Diamagnetism and the Landau bound combined

(a) A particle in the plane has H = Π² + V, where Π = p − A and ħ = 2m = 1. The field curl A is B = 9r/2 + 1, and V = 4r². Enclose its lowest energy E₀ over all angular momenta.
(b) As in (a), with B = 9r/2 + 2.
(c) As in (a), with B = 9r/2 + 6.

Bounds are rounded outwards (lower ones down, upper ones up). Gaps and percentages come from the rounded numbers as printed.

(a) As [Π₁, Π₂] = iB, Π² − B is a square. By the diamagnetic inequality also Π² ≥ div W − W² for any radial field W, with div W = W′ + W/r. Mixing them in shares θ and 1 − θ gives H ≥ U = V + θB + (1 − θ)(div W − W²).

θ = 1 has U = 4r² + 9r/2 + 1, and so E₀ ≥ 1.

θ = 0 with W = 2r has
  U = 4r² + (4 − 4r²) = 4
so E₀ ≥ 4.

θ = 1/3 with W = 12r/5 + 1/5 has
  U = 4r² + (1/3)(9r/2 + 1) + (2/3)(−144r²/25 − 24r/25 + 119/25 + 1/(5r)) = 4r²/25 + 43r/50 + 263/75 + 2/(15r)
  r(U − 21/5) = 4r³/25 + 43r²/50 − 52r/75 + 2/15 = (r − 1/3)²(4r/25 + 2/3) + (3/10)(r − 4/9)² ≥ 0
so E₀ ≥ 21/5 = 4.2.

Upper bound. Take A azimuthal, of size 3r²/2 + r/2. Radial states see the potential 9r⁴/4 + 3r³/2 + 17r²/4. The state ψ = e^(−a²r²/2) has ⟨rⁿ⁺²⟩/⟨rⁿ⟩ = (n + 2)/(2a²) and ⟨r⟩ = √π/(2a), and kinetic energy a². So ⟨H⟩ = a² + 9/(2a⁴) + 9√π/(8a³) + 17/(4a²), which has a minimum near a = 1.73, and a = 5/3 gives E₀ ≤ 25/9 + 729/1250 + 243√π/1000 + 153/100 < 5.322.

So 4.200 ≤ E₀ ≤ 5.322, a gap of 28% of ⟨Π²⟩ (3.94). Numerically (uncertified) E₀ ≈ 5.2858. On the same scale the lower bounds 1.000, 4.000 and 4.200 miss it by 109%, 33% and 28%, and the upper by 0.92%.

(b) θ = 1 has U = 4r² + 9r/2 + 2, and so E₀ ≥ 2.

θ = 0 with W = 2r has
  U = 4r² + (4 − 4r²) = 4
so E₀ ≥ 4.

θ = 1/2 with W = 8r/3 + 1/3 has
  U = 4r² + (1/2)(9r/2 + 2) + (1/2)(−64r²/9 − 16r/9 + 47/9 + 1/(3r)) = 4r²/9 + 49r/36 + 65/18 + 1/(6r)
  r(U − 9/2) = 4r³/9 + 49r²/36 − 8r/9 + 1/6 = (32/27)(r − 3/8)² + 4r³/9 + 19r²/108 ≥ 0
so E₀ ≥ 9/2 = 4.5.

Upper bound. Take A azimuthal, of size 3r²/2 + r. Radial states see the potential 9r⁴/4 + 3r³ + 5r². The state ψ = e^(−a²r²/2) has ⟨rⁿ⁺²⟩/⟨rⁿ⟩ = (n + 2)/(2a²) and ⟨r⟩ = √π/(2a), and kinetic energy a². So ⟨H⟩ = a² + 9/(2a⁴) + 9√π/(4a³) + 5/a², which has a minimum near a = 1.82, and a = 7/4 gives E₀ ≤ 49/16 + 1152/2401 + 144√π/343 + 80/49 < 5.92.

So 4.50 ≤ E₀ ≤ 5.92, a gap of 30% of ⟨Π²⟩ (4.66). Numerically (uncertified) E₀ ≈ 5.880. On the same scale the lower bounds 2.00, 4.00 and 4.50 miss it by 83%, 40% and 30%, and the upper by 0.86%.

(c) θ = 1 has U = 4r² + 9r/2 + 6, and so E₀ ≥ 6.

θ = 0 with W = 2r has
  U = 4r² + (4 − 4r²) = 4
so E₀ ≥ 4.

θ = 9/10 with W = 6r + 1 has
  U = 4r² + (9/10)(9r/2 + 6) + (1/10)(−36r² − 12r + 11 + 1/r) = 2r²/5 + 57r/20 + 13/2 + 1/(10r)
  r(U − 15/2) = 2r³/5 + 57r²/20 − r + 1/10 = (5/2)(r − 1/5)² + 2r³/5 + 7r²/20 ≥ 0
so E₀ ≥ 15/2 = 7.5.

Upper bound. Take A azimuthal, of size 3r²/2 + 3r. Radial states see the potential 9r⁴/4 + 9r³ + 13r². The state ψ = e^(−a²r²/2) has ⟨rⁿ⁺²⟩/⟨rⁿ⟩ = (n + 2)/(2a²) and ⟨r⟩ = √π/(2a), and kinetic energy a². So ⟨H⟩ = a² + 9/(2a⁴) + 27√π/(4a³) + 13/a², which has a minimum near a = 2.19, and a = 9/4 gives E₀ ≤ 81/16 + 128/729 + 16√π/27 + 208/81 < 8.857.

So 7.500 ≤ E₀ ≤ 8.857, a gap of 17% of ⟨Π²⟩ (8.00). Numerically (uncertified) E₀ ≈ 8.8321. On the same scale the lower bounds 6.000, 4.000 and 7.500 miss it by 35%, 60% and 17%, and the upper by 0.31%.